Bounds on ground-state correlations in the t–J model on the body-centred cubic lattice at n = 7/8

Spin-½ electrons move on an infinite three-dimensional lattice, and the operators c are projected so that no site is doubly occupied. The bond vectors, in the lattice basis, are (1,0,0), (0,1,0), (0,0,1), (1,1,1). Each site has eight bonds.

  H = Σ_bonds [−t T_ij + J(S_i·S_j − (1/4) n_i n_j)],

with T_ij = Σ_σ (c†_iσ c_jσ + h.c.), n_i = n_i↑ + n_i↓ and S_i the spin at i. Here t = 1 and J = 0.5. There are n = 7/8 electrons per site, and e is the ground-state energy per site. What can be proved about ⟨S(000)·S(001)⟩ and ⟨n(000) n(001)⟩ and about other local means, in any ground state averaged over the translations and point symmetries of H? Sites are named by position, so 100 is the site at (1,0,0).

Bounds and proved ranges are rounded outwards (lower ends down, upper ends up), and a tiny safety margin can shift even round values. Percentages come from the printed numbers.

Averaging also over spin rotations changes none of the means bounded here. The state's expectation values (moments) have the given density, and obey four more kinds of constraint. Minimizing and maximizing a mean over all symmetric moments that do so is a semidefinite program, whose dual certifies the range.

Positivity: ⟨O†O⟩ ≥ 0 for every O on one bond, and for all linear combinations of the following. Operators are taken from windows: those of radius 0 to 2, counted in bonds, around the sites 000 001 011 101 111 112 hold 6, 30 and 84 sites. The largest supplies c_i. That of radius 0 supplies S_i; n_i; c†_i c_j; c_i c_j; ñ_i c_j; S_i c_j; S_i S_j; S_i c_l; ñ_i c_l. Here a pair i, j is a bond; l is two bonds from i; ñ_i = n_i − 2/3. Adjoints and all spin components are included. Positivity is also imposed for all O on the sites 000 001 010 011 111. These involve 358 moments and give e ≥ −1.530.

Energy: a ground state lies below every trial state. Uncorrelated sites, filled at random, have energy −49/128. A Fermi sea with one fixed spin direction on each site in a tripled cell (a net spin of 0.10 per site, densities that differ by up to 0.19 on equivalent sites) gives e ≤ −0.907. Separate rods holding 7/12 of the bonds, in matrix-product states of bond dimension 120, give e ≤ −0.972. So the moments' energy is held below −0.972.

Stationarity: ⟨[H, O]⟩ = 0 for every number-conserving O. A search among O of low degree gave no independent equations with no new moments.

Stability: the state is a ground state of H − μN for some chemical potential μ, so ⟨O†[H − μN, O]⟩ ≥ 0. This is imposed for linear combinations of one-site operators from the window of radius 0. Since μ is unknown, they have to conserve N. For Hermitian O it is the sum rule ⟨[O, [H, O]]⟩ ≥ 0:
  O = n(000) gives 8⟨T(000,001)⟩ ≥ 0;
  O = Sᶻ(000) gives 2⟨T(000,001)⟩ − (8/3)⟨S(000)·S(001)⟩ ≥ 0.

The table has the proved ranges as constraints are added, and then as some are weakened again.
constraints | ⟨S(000)·S(001)⟩ | ⟨n(000) n(001)⟩ | seconds
single bonds and energy | −0.657 to 0.189 | 0.749 to 0.876 | <0.1
positivity and energy | −0.329 to 0.112 | 0.749 to 0.876 | 4
+ stationarity | −0.329 to 0.112 | 0.749 to 0.876 | 4
+ stability | −0.329 to 0.112 | 0.749 to 0.876 | 4
all four, with the mean-field ceiling −0.907 | −0.329 to 0.137 | 0.749 to 0.876 | 4
no energy ceiling | −0.329 to 0.149 | 0.749 to 0.876 | 4
no energy ceiling and no stability | −0.329 to 0.219 | 0.749 to 0.876 | 3
For ⟨S(000)·S(001)⟩, stationarity leaves the range as it is. The ceiling adds little. Without it stability cuts 13% of the range. For ⟨n(000) n(001)⟩, none of these changes makes a difference.

With all constraints, the proved ranges are these, beside uncertified values.
mean | bonds apart | proved range | best trial state | mean field
⟨T(000,001)⟩ | 1 | −0.001 to 0.212 | 0.085 | 0.091
⟨T(000,011)⟩ | 2 | −0.239 to 0.229 | 0.004 | −0.085
⟨T(010,100)⟩ | 2 | −0.233 to 0.167 | 0.002 | −0.018
⟨S(000)·S(001)⟩ | 1 | −0.329 to 0.112 | −0.126 | −0.082
⟨S(000)·S(011)⟩ | 2 | −0.403 to 0.219 | 0.057 | 0.101
⟨S(010)·S(100)⟩ | 2 | −0.584 to 0.219 | 0.025 | 0.011
⟨n(000) n(001)⟩ | 1 | 0.749 to 0.876 | 0.764 | 0.755
⟨n(010) n(100)⟩ | 2 | 0.749 to 0.876 | 0.765 | 0.765

The sign of the spin correlation is left open for ⟨S(000)·S(001)⟩, ⟨S(000)·S(011)⟩ and ⟨S(010)·S(100)⟩. The ranges exclude none of the mean-field values. The energy itself is known to 95% of the 0.589 gained over the uncorrelated sites: −1.530 ≤ e ≤ −0.972.